Contact forces on a line: energy bounds for AABBC with masses 1 : 3 : 1

Particles on a continuous line, at zero total momentum, have H = Σpᵢ²/2mᵢ − Σgᵢⱼ δ(xᵢ − xⱼ), with ħ = 1, masses m_A = 1, m_B = 3 and m_C = 1, and couplings g_AA = 0, g_AB = 2, g_AC = −1, g_BB = 1 and g_BC = 1. Like particles are bosons. Bound the bottom E of the spectrum of AABBC, and test its stability.

Bounds given as decimals are rounded outwards (lower ones down, upper ones up), and decimal values of ε down. Percentages come from the printed numbers.

Pairs. If the kinetic energy is shared out as Σaᵢⱼpᵢⱼ², with pᵢⱼ conjugate to xᵢ − xⱼ, each attractive pair contributes at least −g²/4a. With μ the reduced mass, the naive a = 1/(8μ) drops the pairs' overall motion, and Hall and Post's a = (mᵢ + mⱼ)/(2μΣm) does not. Their optimized version also mixes spectators' momenta into each pᵢⱼ (particles are numbered alphabetically). Percentages are gaps to the best upper bound, relative to its size.
The attractive pairs AB, BB and BC get a = (1/6, 1/12, 1/6) and E ≥ 4 × (−6) − 3 + 2 × (−3/2) = −30 (206%), or a = (8/27, 2/9, 8/27) and E ≥ 4 × (−27/8) − 9/8 + 2 × (−27/32) = −261/16 (66%). With p₁₃ = (p₁ − p₃)/2 − (67/237)p₂ − (44/237)p₄ − (61/237)p₅, p₃₄ = (p₃ − p₄)/2 and p₃₅ = (p₃ − p₅)/2 + (97/240)(p₁ + p₂) + (451/1200)p₄, the shares can be a = (0.4079, 0.1621, 0.3242), rounded down, and E ≥ −12.891 (31%).

Orderings. Cut space into the orderings of the particles, and split each contact's g into shares y and y′ for the two orderings that meet there. In one ordering, give the particles numbers u that step up by y from left to right. Completing the squares |∂ᵢΨ + 2mᵢuᵢΨ|², with Σmu shifted to 0, absorbs those shares and leaves the energy ε = −2[Σmu² − (Σmu)²/Σm], so E ≥ min ε. One choice is y = g/2. Another is Barta's, 2mᵢuᵢ = −∂ᵢ ln ψ for ψ = exp(−Σκᵢⱼ|xᵢ − xⱼ|) with κ = μg, and then ε is ψ's local energy. Mirror images are counted together.
Here κ = 0 (AA), 3/2 (AB), −1/2 (AC), 3/2 (BB) and 3/4 (BC).
ordering | ε for y = g/2 | 2mu from ψ | its ε
AABBC | −67/9 | −5/2, −5/2, 3/4, 15/4, 1/2 | −141/16
AABCB | −10 | −5/2, −5/2, 3/4, −1, 21/4 | −183/16
AACBB | −16/9 | −5/2, −5/2, −5/2, 9/4, 21/4 | −237/16
ABABC | −220/9 | −5/2, −9/4, 1/2, 15/4, 1/2 | −105/16
ABACB | −70/9 | −5/2, −9/4, 1/2, −1, 21/4 | −147/16
ABBAC | −8 | −5/2, −9/4, 3/4, 7/2, 1/2 | −165/16
ABBCA | −46/9 | −5/2, −9/4, 3/4, 3/2, 5/2 | −133/16
ABCAB | −64/9 | −5/2, −9/4, 0, −1/2, 21/4 | −139/16
ABCBA | −12 | −5/2, −9/4, 0, 9/4, 5/2 | −127/16
ACABB | −4 | −5/2, −3/2, −7/2, 9/4, 21/4 | −253/16
ACBAB | −154/9 | −5/2, −3/2, −3/4, −1/2, 21/4 | −145/16
BAABC | −16 | −21/4, 1/2, 1/2, 15/4, 1/2 | −117/16
BAACB | −34/9 | −21/4, 1/2, 1/2, −1, 21/4 | −159/16
BABAC | −196/9 | −21/4, 1/2, 3/4, 7/2, 1/2 | −177/16
BACAB | −4 | −21/4, 1/2, 0, −1/2, 21/4 | −151/16
BBAAC | −52/9 | −21/4, −9/4, 7/2, 7/2, 1/2 | −285/16
Halving is limited by ABABC, where u = (0, 1, 2, 3, 7/2) and E ≥ −2[185/4 − (35/2)²/9] = −220/9 (149%). Barta's choice is limited by BBAAC, and gives E ≥ −285/16 (82%).

Best shares. Maximizing min ε, with y + y′ ≥ g at each contact, is a convex problem, whose solution is rounded here. The last column compares its multipliers with the orderings' probabilities in the best one-term trial state, each rounded so that they add up to 1.
ordering | y | ε | probability
AABBC | 0, 1.477, 0.5, −0.308 | −9.946 | 0.146 / 0.154
AABCB | 0, 1.149, −0.466, 1.308 | −9.957 | 0.019 / 0.009
AACBB | 0, −0.315, 1.466, 0.5 | −9.955 | 0.013 / 0.007
ABABC | 1.092, 0.523, 0.721, −0.486 | −9.950 | 0.138 / 0.166
ABACB | 0.906, 0.851, −1.083, 1.486 | −9.950 | 0.017 / 0.009
ABBAC | 1.247, 0.5, 1.279, −1.362 | −9.955 | 0.230 / 0.242
ABBCA | 1.226, 0.5, 0.668, 0.362 | −9.954 | 0.028 / 0.024
ABCAB | 1.021, 0.362, 0.083, 0.864 | −9.961 | 0.013 / 0.009
ABCBA | 1.136, 0.332, 0.332, 1.136 | −9.943 | 0.011 / 0.008
ACABB | 0.199, −0.685, 1.615, 0.5 | −9.946 | 0.015 / 0.011
ACBAB | 0.338, 0.638, 0.385, 0.774 | −9.953 | 0.016 / 0.014
BAABC | 0.908, 0, 0.893, −0.546 | −9.953 | 0.075 / 0.093
BAACB | 1.094, 0, −0.93, 1.546 | −9.946 | 0.009 / 0.005
BABAC | 0.753, 0.501, 1.107, −1.338 | −9.946 | 0.132 / 0.135
BACAB | 0.979, −0.07, −0.07, 0.979 | −9.935 | 0.003 / 0.003
BBAAC | 0.5, 1.499, 0, −1.199 | −9.950 | 0.135 / 0.111
So E ≥ −9.961, and with six decimals in y, E ≥ −9.951 (1.4%, 0.1 s).

Upper bounds. The state exp(−Σ c × gap between neighbours) is continuous if each rate c depends only on the two groups that the gap separates, and an ordering then has weight Π1/c, as does its mirror image.
Barta's ψ has c = 5/2 (A|ABBC), 21/4 (B|AABC), 1/2 (C|AABB), 5 (AA|BBC), 19/4 (AB|ABC), 4 (AC|ABB), 15/2 (BB|AAC) and 17/4 (BC|AAB), and the weighted mean of its ε gives E ≤ −9.503. Rates (2.8, 5, 0.28, 5.4, 5, 3.3, 6.1, 4.8) give −9.736, and a sum of six such terms gives −9.809 (6.7 s).

Result. The same method bounds the fragments, whose energies are the break-up thresholds. For the whole cluster, −9.951 ≤ E ≤ −9.809. The thresholds obey E(AABB) ≥ −9.829, E(ABBC) ≥ −5.724, E(ABB) + E(AC) ≥ −5.121 and E(AAB) + E(BC) ≥ −3.424, and the rest are no lower than the last, so stability is not proved.